The muonic molecule ddμ with rounded masses: bounding the mean square distance between particles 1 and 2 from both sides by a moment bootstrap

Particles 1, 2 and 3 move with masses 18, 18 and 1 and charges 1, 1 and −1, and their centre of mass is at rest. The distances of 1 and 2 from 3 are a and b, and from each other u. Throughout, ∇² stands for Σ∇ᵢ²/mᵢ and ∇f·∇g for Σ∇ᵢf·∇ᵢg/mᵢ, summed over the moving particles. E is the ground-state energy. In units with ħ = 1, in which the Coulomb energy of unit charges at unit distance is 1,
  H = −∇²/2 + V, with V = −1/a − 1/b + 1/u.
Take it as known from a trial state that E ≤ −0.5317. The trial state's other means are not bounds, however. The task is to bound the mean square distance between particles 1 and 2 in the exact state, without a basis set.

The configurations are |a − b| ≤ u ≤ a + b. The cosines of the triangle's angles at 1, 2 and 3 are c₁ = (a² + u² − b²)/(2au), c₂ = (b² + u² − a²)/(2bu) and c = (a² + b² − u²)/(2ab). The lowest state is unique and has no nodes, so it is a function of a, b and u that is symmetric in a and b. With Δ = ∇²,
  |∇a|² = 19/18, |∇b|² = 19/18, |∇u|² = 1/9, ∇a·∇b = c, ∇a·∇u = c₁/18, ∇b·∇u = c₂/18, Δa = 19/(9a), Δb = 19/(9b), Δu = 2/(9u).
The quantity to bound is the mean of O = u². In the trial state, which comes from a large variational calculation, this mean is about 8.8 (computed).

Let ψ be the lowest state, ⟨X⟩ the mean of X with weight |ψ|², and g = ∇ ln ψ. For any function f, ⟨f(H − E)⟩ = 0, which after integrating by parts reads
  ⟨f|g|²/2 + f(V − E) − Δf/4⟩ = 0.
For any vector field Y, integrating by parts gives
  ⟨Y·g + div Y/2⟩ = 0,
where div(h∇v) = ∇h·∇v + hΔv. Here Y and ∇f must stay bounded near the charges, have no jumps, and grow at most like a power, so that no boundary term is left. The bootstrap keeps a few of these identities, forgets that they come from a wave function, and allows any probability distribution of the configuration and of g that satisfies them. The bound is the most extreme mean of any allowed distribution. An identity that this distribution already satisfies can't improve it alone. One that it violates may not either, if other distributions tie with it. To prove a bound, add the identities with multipliers, so that f and Y become sums, and κ multiplies the virial theorem, ⟨|g|²/2 − V′/2⟩ = 0, where V′ is the derivative of V with respect to a dilation, which multiplies each term by its degree in length. Completing the square in g gives
  ⟨f(V − E) − κV′/2 − Δf/4 + div Y/2 − |Y|²/(2(f + κ))⟩ ≤ 0, provided that f ≥ 0 and f + κ ≥ 0.
As f ≥ 0, this stays true with E raised to −0.5317. Call the function in these brackets U. Then if O + U ≥ C everywhere, ⟨O⟩ ≥ C, and if O − U ≤ C everywhere, ⟨O⟩ ≤ C. “Proved” means that this was verified rigorously for all configurations by Bernstein subdivision. Proved bounds are rounded outwards. Limits are for ε → 0⁺, and a vanishing probability can still add to a mean that is large there. The distributions are rounded, so they meet even the kept identities only to within about 3% of their terms.

Each round scans a list of 25 simple identities for single additions, taking each f with its matching Y. It also looks for groups, by adding all the identities up to some degree and, if they gain, dropping the least useful in turn. It sets aside additions that gain too little, are numerically doubtful, or would bring more than 8 new identities or 18 in all. Of the rest it keeps the one with the largest estimate of ln(old gap/new gap)/(n + 1), even if another has a better bound. Here n is the number of identities added, and the gap is to the trial state's mean of O. Any other additions shown are picked afterwards, and only if their bounds are worse and don't nearly tie. The tests on the distributions also come afterwards, and play no part in the choice.

First the lower bound. Start with (1) and (2):
  (1) f = 1: ⟨|g|²⟩/2 − ⟨1/a⟩ − ⟨1/b⟩ + ⟨1/u⟩ − E = 0.
  (2) Y = ∇a + ∇b: ⟨∇a·g⟩ + ⟨∇b·g⟩ + 19⟨1/a⟩/18 + 19⟨1/b⟩/18 = 0.
With f = 0.8 and Y = 0.8∇a + 0.8∇b, ⟨O⟩ ≥ 0.4 is proved.
The allowed distribution with the smallest ⟨O⟩ is about this one (computed), which no wave function has:
  probability 0.89 at a = 1/ε + 0.71, b = 1/ε + 0.05, u = 0.76 (both far away, in the same direction from 3), with g = −∇a − ∇b
  probability 0.11 at a = 1/ε + 0.5, b = 1/ε + 0.3, u = 0.8 (both far away, in the same direction from 3), with g = −∇a − ∇b
  probability 3.7ε at a = 2 + ε, b = ε, u = 2 (particle 2 at 3, in line on the same side of 3), with g = −∇a − ∇b

Round 1. Some of the candidate identities, tested on this distribution with E = −0.5317:
  (3) f = a + b: ⟨(a + b)|g|²⟩/2 − 19⟨1/a⟩/36 − 19⟨1/b⟩/36 − 2 − ⟨a/b⟩ + ⟨a/u⟩ − ⟨b/a⟩ + ⟨b/u⟩ − E⟨a + b⟩ = 0.
    Here the left side tends to +∞.
  (4) Y = a∇b + b∇a: ⟨b∇a·g⟩ + ⟨a∇b·g⟩ + 19⟨a/b⟩/18 + 19⟨b/a⟩/18 + ⟨c⟩ = 0.
    Here the left side tends to −∞.
  (5) Y = a∇a + b∇b: ⟨a∇a·g⟩ + ⟨b∇b·g⟩ + 19/6 = 0.
    Here the left side tends to −∞.
  (6) Y = ∇u: ⟨∇u·g⟩ + ⟨1/u⟩/9 = 0.
    Here the left side is 0 + 0.145 ≈ 0.145.
  (7) Y = u∇u: ⟨u∇u·g⟩ + 1/6 = 0.
    Here the left side is 0 + 0.167 ≈ 0.167.
  (8) The virial theorem, from ⟨[H, G]⟩ = 0 for the generator G of dilations: ⟨|g|²⟩/2 − ⟨1/a⟩/2 − ⟨1/b⟩/2 + ⟨1/u⟩/2 = 0.
    Here the left side is 2.06 + 0 − 1.85 + 0.65 ≈ 0.86.
Adding identities to those kept so far would give (computed):
  (3), (4) and (5): ⟨O⟩ ≥ 1.0
  (8): ⟨O⟩ ≥ 1.2
  (3), (4), (5), (6), (7) and (8): ⟨O⟩ ≥ 3.7
Keep (3), (4), (5), (6), (7) and (8). Leaving one of them out would give, for example (computed):
  (3), (4), (6), (7) and (8) alone: ⟨O⟩ ≥ 2.8
  (3), (4), (5), (6) and (7) alone: ⟨O⟩ ≥ 1.9
With f = 4.1a + 4.1b, Y = (12 − 0.9a + 5b)∇a + (12 + 5a − 0.9b)∇b + (33u − 44)∇u and κ = 20, ⟨O⟩ ≥ 3.5 is proved.
The allowed distribution with the smallest ⟨O⟩ is about this one (computed), which no wave function has:
  probability 0.851 at a = 1.9, b = 0.92, u = 1.69 (63° apart as seen from 3), with g = −0.472∇a − 0.655∇b − 0.373∇u
  probability 0.12 at a = 2, b = 0.62, u = 1.38 (in line on the same side of 3), with g = −0.433∇a − 0.697∇b − 0.05∇u
  probability 0.029 at a = 4.65, b = 1.15, u = 5.8 (in line on opposite sides of 3), with g = −0.31∇a − 0.78∇b − 3.37∇u
  probability 0.00095ε² at a = 400/ε² + 0.5/ε, b = 400/ε² + 0.5/ε, u = 1/ε (both far away, in the same direction from 3), with g = −0.5∇a − 0.5∇b

Round 2. Some of the candidate identities, tested on this distribution with E = −0.5317:
  (9) Y = u∇a + u∇b: ⟨u∇a·g⟩ + ⟨u∇b·g⟩ + ⟨c₁ + c₂⟩/36 + 19⟨u/a⟩/18 + 19⟨u/b⟩/18 = 0.
    Here the left side is −1.32 − 1.62 + 0.02 + 0.92 + 2.09 ≈ 0.09.
  (10) Y = u²∇a + u²∇b: ⟨u²∇a·g⟩ + ⟨u²∇b·g⟩ + 19⟨u²/a⟩/18 + 19⟨u²/b⟩/18 + ⟨u(c₁ + c₂)⟩/18 = 0.
    Here the left side is −1.99 − 3.16 + 1.69 + 4.07 + 0.09 ≈ 0.70.
  (11) f = a² + b²: ⟨(a² + b²)|g|²⟩/2 − 19/6 − ⟨a²/b⟩ + ⟨a²/u⟩ − ⟨a⟩ − ⟨b²/a⟩ + ⟨b²/u⟩ − ⟨b⟩ − E⟨a² + b²⟩ = 0.
    Here the left side tends to +∞.
  (12) Y = a∇u + b∇u: ⟨(a + b)∇u·g⟩ + ⟨c₁ + c₂⟩/36 + ⟨a/u⟩/9 + ⟨b/u⟩/9 = 0.
    Here the left side is −0.227 + 0.023 + 0.128 + 0.058 ≈ −0.018.
  (13) f = u: ⟨u|g|²⟩/2 − ⟨1/u⟩/18 + 1 − ⟨u/a⟩ − ⟨u/b⟩ − E⟨u⟩ = 0.
    Here the left side is 0.99 − 0.03 + 1.00 − 0.88 − 1.98 + 0.94 ≈ 0.04.
Adding identities to those kept so far would give (computed):
  (9): no gain (meaning under about 1% of what is left to gain)
  (12): no gain
  (9) and (13): ⟨O⟩ ≥ 4.3
  (10), (11) and (13): ⟨O⟩ ≥ 5.3
Keep (10), (11) and (13). Leaving one of them out would give, for example (computed):
  (10) and (11) alone: ⟨O⟩ ≥ 4.1
With f = 13.5 + 2.3a + 2.3b + 8u + 0.4a² + 0.4b², Y = (24 − 4a + 10b + 0.48u²)∇a + (24 + 10a − 4b + 0.48u²)∇b + (56u − 93)∇u and κ = 20, ⟨O⟩ ≥ 5.1 is proved.
One more round was tried, but did not end in a better proved bound.

Now the upper bound. Start with (1) and (2).
No bound is found with these alone, so the search first adds (11), (14) and (15):
  (14) Y = a²∇b + b²∇a: ⟨b²∇a·g⟩ + ⟨a²∇b·g⟩ + 19⟨a²/b⟩/18 + 19⟨b²/a⟩/18 + ⟨ac⟩ + ⟨bc⟩ = 0.
  (15) Y = a²∇a + b²∇b: ⟨a²∇a·g⟩ + ⟨b²∇b·g⟩ + 19⟨a⟩/9 + 19⟨b⟩/9 = 0.
With f = 160 + 32.7a² + 32.7b² and Y = (173 + 0.9a² + 31b²)∇a + (173 + 31a² + 0.9b²)∇b, ⟨O⟩ ≤ 95 is proved.
The allowed distribution with the largest ⟨O⟩ is about this one (computed), which no wave function has:
  probability 0.58 at a = 2.2, b = 0.49, u = 1.71 (in line on the same side of 3), with g = −0.567∇a − 0.991∇b
  probability 0.42 at a = 9.59, b = 1.17, u = 10.76 (in line on opposite sides of 3), with g = −0.093∇a − 0.942∇b
  probability 41ε³ at a = 1/ε + ε, b = ε, u = 1/ε (particle 2 at 3, particle 1 far away, in line on the same side of 3), with g = −0.028∇a − 0.948∇b
  probability 41ε⁴ at a = 1/ε² + 1/ε, b = 1/ε, u = 1/ε² (both far away, in line on the same side of 3), with g = −0.028∇a − 0.948∇b

Round 1. Some of the candidate identities, tested on this distribution with E = −0.5317:
  (8) as above.
    Here the left side is 0.887 − 0.154 − 0.771 + 0.189 ≈ 0.151.
  (5) as above.
    Here the left side is 1.37 − 0.90 + 3.17 ≈ 3.64.
  (7) as above.
    Here the left side is −0.236 + 0.167 ≈ −0.069.
Adding identities to those kept so far would give (computed):
  (8): ⟨O⟩ ≤ 72
  (5): ⟨O⟩ ≤ 33
  (7): ⟨O⟩ ≤ 90
Keep (5). With f = 20 + 17.93a² + 17.93b² and Y = (20 + 20a + 0.02a² + 17b²)∇a + (20 + 20b + 17a² + 0.02b²)∇b, ⟨O⟩ ≤ 34 is proved.

Round 2. Adding identities to those kept so far would give (computed):
  (8): no gain
  (4), (6), (7), (9), (12) and (13): ⟨O⟩ ≤ 20.3
  (6): ⟨O⟩ ≤ 32.2
Keep (4), (6), (7), (9), (12) and (13). Leaving one of them out would give, for example (computed):
  (4), (6), (7), (9) and (13) alone: ⟨O⟩ ≤ 21.8
  (6), (7), (9), (12) and (13) alone: ⟨O⟩ ≤ 28.2
With f = 33.7 + 39u + 17.625a² + 17.625b² and Y = (32 + 9a + 23b + 14u + 0.02a² + 16.7b²)∇a + (32 + 23a + 9b + 14u + 16.7a² + 0.02b²)∇b + (−180 − 70a − 70b + 160u)∇u, ⟨O⟩ ≤ 20.8 is proved.

Round 3. Some of the candidate identities:
  (16) Y = au∇a + bu∇b: ⟨au∇a·g⟩ + ⟨bu∇b·g⟩ + 19⟨u⟩/6 + ⟨ac₁⟩/36 + ⟨bc₂⟩/36 = 0.
  (17) Y = ab∇u: ⟨ab∇u·g⟩ + ⟨ab/u⟩/9 + ⟨ac₂⟩/36 + ⟨bc₁⟩/36 = 0.
  (18) f = u²: ⟨u²|g|²⟩/2 − 1/6 − ⟨u²/a⟩ − ⟨u²/b⟩ + ⟨u⟩ − E⟨u²⟩ = 0.
  (19) Y = au∇b + bu∇a: ⟨bu∇a·g⟩ + ⟨au∇b·g⟩ + 19⟨au/b⟩/18 + 19⟨bu/a⟩/18 + ⟨ac₂⟩/36 + ⟨bc₁⟩/36 + ⟨uc⟩ = 0.
  (20) f = ab: ⟨ab|g|²⟩/2 − 19⟨a/b⟩/36 − 19⟨b/a⟩/36 − ⟨a⟩ + ⟨ab/u⟩ − ⟨b⟩ − ⟨c⟩/2 − E⟨ab⟩ = 0.
  (21) Y = ab∇a + ab∇b: ⟨ab∇a·g⟩ + ⟨ab∇b·g⟩ + ⟨a(19 + 6c)⟩/12 + ⟨b(19 + 6c)⟩/12 = 0.
Adding identities to those kept so far would give (computed):
  (8): ⟨O⟩ ≤ 20.0
  (16): ⟨O⟩ ≤ 19.9
  (17): ⟨O⟩ ≤ 19.5
  (10), (16), (18), (19), (20) and (21): ⟨O⟩ ≤ 12.3
  (3): no gain
Keep (10), (16), (18), (19), (20) and (21). Leaving one of them out would give, for example (computed):
  (10), (16), (18), (19) and (21) alone: ⟨O⟩ ≤ 19.3
  (10), (16), (18), (19) and (20) alone: ⟨O⟩ ≤ 16.0
With f = 72.4 + 63.9u + 14.0761a² − 22ab + 14.0761b² + 8u² and Y = (69.4 − 8.5a + 20b + 29.4u + 5.99a² − 13ab − 8au + 8.82b² + 10bu + 2.1u²)∇a + (69.4 + 20a − 8.5b + 29.4u + 8.82a² − 13ab + 10au + 5.99b² − 8bu + 2.1u²)∇b + (−338 − 19a − 19b + 166u)∇u, ⟨O⟩ ≤ 12.5 is proved.

Together, 5.1 ≤ ⟨O⟩ ≤ 12.5.